The mixture A₅B₂ in a three-dimensional trap, with Gaussian forces

Five bosons A of mass 3 and two bosons B of mass 4 move in ℝ³, each with p²/2m + ½mx² (ħ = ω = 1). A pair at distance r has V = −0.5 exp(−r²/4) for AA, V = 0.5 exp(−r²/4) for AB and V = −0.5 exp(−r²/4) for BB. E is the ground-state energy.

Bounds, including those on the pairs' levels, are rounded outwards (lower ones down, upper ones up). The gap and percentages come from the printed numbers.

The total mass is 15 + 8 = 23. Post's identity makes H − 3/2 a sum of pair terms ½wp² + ½kr² + V, with k = mm′/23 and w = (m + m′)²/(23mm′). Bazley's projection certifies their levels.
pair | number | k | w | √(wk) | first order | level ≥
AA | 10 | 9/23 | 4/23 | 0.26087 | 0.3913 − 0.3968 | −0.0137
AB | 10 | 12/23 | 49/276 | 0.3043 | 0.4565 + 0.4077 | 0.8565
BB | 1 | 16/23 | 4/23 | 0.3478 | 0.5217 − 0.4190 | 0.0984
So E ≥ 1.5 − 10 × 0.0137 + 10 × 0.8565 + 0.0984 = 10.0264.

The internal kinetic energy of A₅ and B₂ can be reshared, since any normalized mix of pᵢ − P/N, pⱼ − P′/N′ and two species' relative momentum is conjugate to r, with P and P′ their total momenta. A share s from N bosons of total mass M gives like pairs w = 4s/M, and n unlike pairs √w = Σ√(s(N − 1)²/Mn) + √((M + M′)²/23MM′n). A gives 0.8 (was 15/23) to AA and 0.2 (was 8/23) to AB; B gives 0.5 (was 15/23) to AB and 0.5 (was 8/23) to BB (0.25 s to optimize).
pair | w, rounded down | √(wk) | first order | level ≥
AA | 0.8 × 4/15 ≥ 0.21333 | 0.2889 | 0.4334 − 0.3878 | 0.0371
AB | [√(0.2 × 8/75) + √(0.5 × 1/80) + √(23/1200)]² ≥ 0.13217 | 0.2626 | 0.3939 + 0.4186 | 0.8051
BB | 0.5 × 1/2 ≥ 0.25000 | 0.4170 | 0.6255 − 0.4055 | 0.2153
Now E ≥ 1.5 + 10 × 0.0371 + 10 × 0.8051 + 0.2153 = 10.1373.

From above take exp(−½Σar²), with a = 0.48 for AA, 0.43 for AB and 0.8 for BB. A pair has ⟨r²⟩ = (3/2)R and ⟨exp(−r²/4)⟩ = (1 + R/4)^(−3/2), where R is its resistance in a network of conductances a. Modes within A have stiffness 5 × 0.48 + 2 × 0.43 = 3.26 and within B have stiffness 5 × 0.43 + 2 × 0.8 = 3.75. Energies are rounded up.
pair | R | (3/4)a(1/m + 1/m′) | (3/4)kR | ⟨V⟩ | all such pairs
AA | 2/3.26 ≈ 0.6135 | 0.240000 | 0.180049 | −0.403658 | 0.163910
AB | (4/5)/3.26 + (1/2)/3.75 + 1/4.300 ≈ 0.61129 | 0.188125 | 0.239201 | 0.403949 | 8.312750
BB | 2/3.75 ≈ 0.533333 | 0.300000 | 0.278261 | −0.414413 | 0.163848
With the centre of mass, E ≤ 10.1406.

So 10.1373 ≤ E ≤ 10.1406. The gap 0.0033 is 0.039% of the trial state's Σ|⟨V⟩| = 8.49, and resharing closed 97% of Post's. Gaussians of the unrounded widths overshoot the reshared levels by totals of 0.0009 for AA, 0.0021 for AB and 0.0001 for BB, leaving 0.0002 for the trial state's extra kinetic energy and rounding. Attraction wins, as E is below the free 10.5.

Changing only AB gives:
V for AB | A's share to AB | Post | reshared | upper
−0.5 exp(−r²/4) | 0.33 | 1.889 | 1.891 | 1.894
0.25 exp(−r²/4) | 0.23 | 8.046 | 8.108 | 8.111
exp(−r²/4) | 0.12 | 13.824 | 14.098 | 14.111